Rydberg blockade on a 15-site patch of the kagome lattice, at detuning Δ = 2

15 atoms sit on a triangular grid of spacing 1 (dots are empty):
   1   .   .   .   2
 3   4   5   6   7   8
   .   9   .  10   .
 .   .  11  12   .   .
   .   .  13   .   .
 .   .  14  15   .   .
A radius of 1.3 blockades 21 pairs: 1–3, 1–4, 2–7, 2–8, 3–4, 4–5, 4–9, 5–6, 5–9, 6–7, 6–10, 7–8, 7–10, 9–11, 10–12, 11–12, 11–13, 12–13, 13–14, 13–15, 14–15. No such pair may be doubly excited. In units of half the Rabi frequency, H = −Σ σˣᵢ − Δk on the allowed configurations, where k counts excited atoms and Δ = 2. Bound the lowest energy E₀.

Bounds, including those on Hψ/ψ, ⟨k⟩ and the cliques' levels, are rounded outwards (lower ones down, upper ones up). Widths come from the printed bounds.

Keeping the blockade only inside the cliques {1,3,4}, {2,7,8}, {5,9}, {6,10}, {11,12,13}, {14,15} enlarges the space, which can only lower the energy. Each clique is then a superatom whose drive grows as √size, with lowest level −(2 + √(4 + 4×3))/2 = −3 and −(2 + √(4 + 4×2))/2 > −2.733, so E₀ ≥ −3×3 − 3×2.733 = −17.199.

Off-diagonal elements are ≤ 0, so E₀ ≥ min Hψ/ψ for any ψ > 0 (Barta). The N(k) configurations with k excitations leave at most F(k) atoms free to be excited. Take ψ = 1.15ᵏ. Then Hψ/ψ (last column) is lowest for an excited set that leaves the most free:
k | N | such a set | its free atoms | F | −k/1.15 − 2k − 1.15F ≥
0 | 1 | {} | {1…15} | 15 | −17.25
1 | 15 | {1} | {2,5…15} | 12 | −16.67
2 | 84 | {1,2} | {5,6,9…15} | 9 | −16.09
3 | 218 | {1,2,5} | {10…15} | 6 | −15.51
4 | 264 | {1,2,5,10} | {11,13,14,15} | 4 | −16.08
5 | 132 | {1,2,5,10,11} | {14,15} | 2 | −16.65
6 | 16 | {1,2,5,10,11,14} | {} | 0 | −17.22
So this ψ gives E₀ ≥ −17.25. From above, ψ = 1.4ᵏ weights the rows by N×1.96ᵏ ≈ 1, 29.4, 323, 1641, 3896, 3818, 907. The unrounded weights give ⟨k⟩ ≥ 4.306, so E₀ ≤ −(2 + 2/1.4)⟨k⟩ ≤ −14.76.

Now let ψ be any function of k. Barta gives E₀ ≥ −16.43 if every ratio r(k) = ψ(k+1)/ψ(k) has F(k)r(k) ≤ 16.43 − 2k − k/r(k−1). Rounding each down:
  r(0) = 16.43/15 → 1.095
  r(1) = (16.43 − 2 − 1/1.095)/12 → 1.126
  r(2) = (16.43 − 4 − 2/1.126)/9 → 1.183
  r(3) = (16.43 − 6 − 3/1.183)/6 → 1.315
  r(4) = (16.43 − 8 − 4/1.315)/4 → 1.347
  r(5) = (16.43 − 10 − 5/1.347)/2 → 1.359
and finally 16.43 − 12 − 6/1.359 ≈ 0.015 ≥ 0. This is a tridiagonal eigenproblem with squared off-diagonals (k+1)F(k) = 15, 24, 27, 24, 20, 12. Rayleigh's upper bound replaces F(k) by its mean (k+1)N(k+1)/N(k), giving 15, 2²×84/15 ≈ 22.4, 3²×218/84 ≈ 23.4, 4²×264/218 ≈ 19.4, 5²×132/264 ≈ 12.5, 6²×16/132 ≈ 4.36.

Or each excited atom brings its own factor:
atoms | neighbours | factor | true occupation ≈
1, 2, 3, 8, 14, 15 | 1: {3,4} | 1.31 | 0.39
5, 6, 9, 10, 11, 12 | 5: {4,6,9} | 1.31 | 0.40
4, 7, 13 | 4: {1,3,5,9} | 0.28 | 0.01
Of the 730 configurations, none is worse than the first of these three:
  {4,7,13} excited, none free: −6 − 3/0.28 ≥ −16.715
  {2,4,6,13} excited, none free: −8 − 2/1.31 − 2/0.28 ≥ −16.670
  {4,7} excited, {11…15} free: −4 − 2/0.28 − 4×1.31 − 0.28 ≥ −16.663
So E₀ ≥ −16.715, against −17.25 with one factor.

Barta's and Rayleigh's bounds, each optimized separately, with parameters counted after symmetry and widths relative to the 3.552 that driving provably gains below −12:
  ψ(k), from the two tridiagonal eigenvalues (6 parameters): [−16.4259, −14.8559], 44%
  a factor per excited atom (3 parameters): [−16.5781, −15.2806], 37%
  × a function of k (8 parameters): [−16.2430, −15.3031], 26%
  × a factor per free atom (10 parameters): [−15.6584, −15.5048], 4.3%
  × pair factors at distance 2 in the blockade graph (11 parameters): [−15.6389, −15.5070], 3.7%
  eigenvector (all 730 configurations): [−15.5521, −15.5520]

Eigenvectors also give E₀ ≥ −14.3889 at Δ = 1.75 and −16.7657 at 2.25. By concavity in Δ, the ground state's ⟨k⟩ lies between 4(15.552 − 14.3889) = 4.6524 and 4(16.7657 − 15.552) = 4.8548.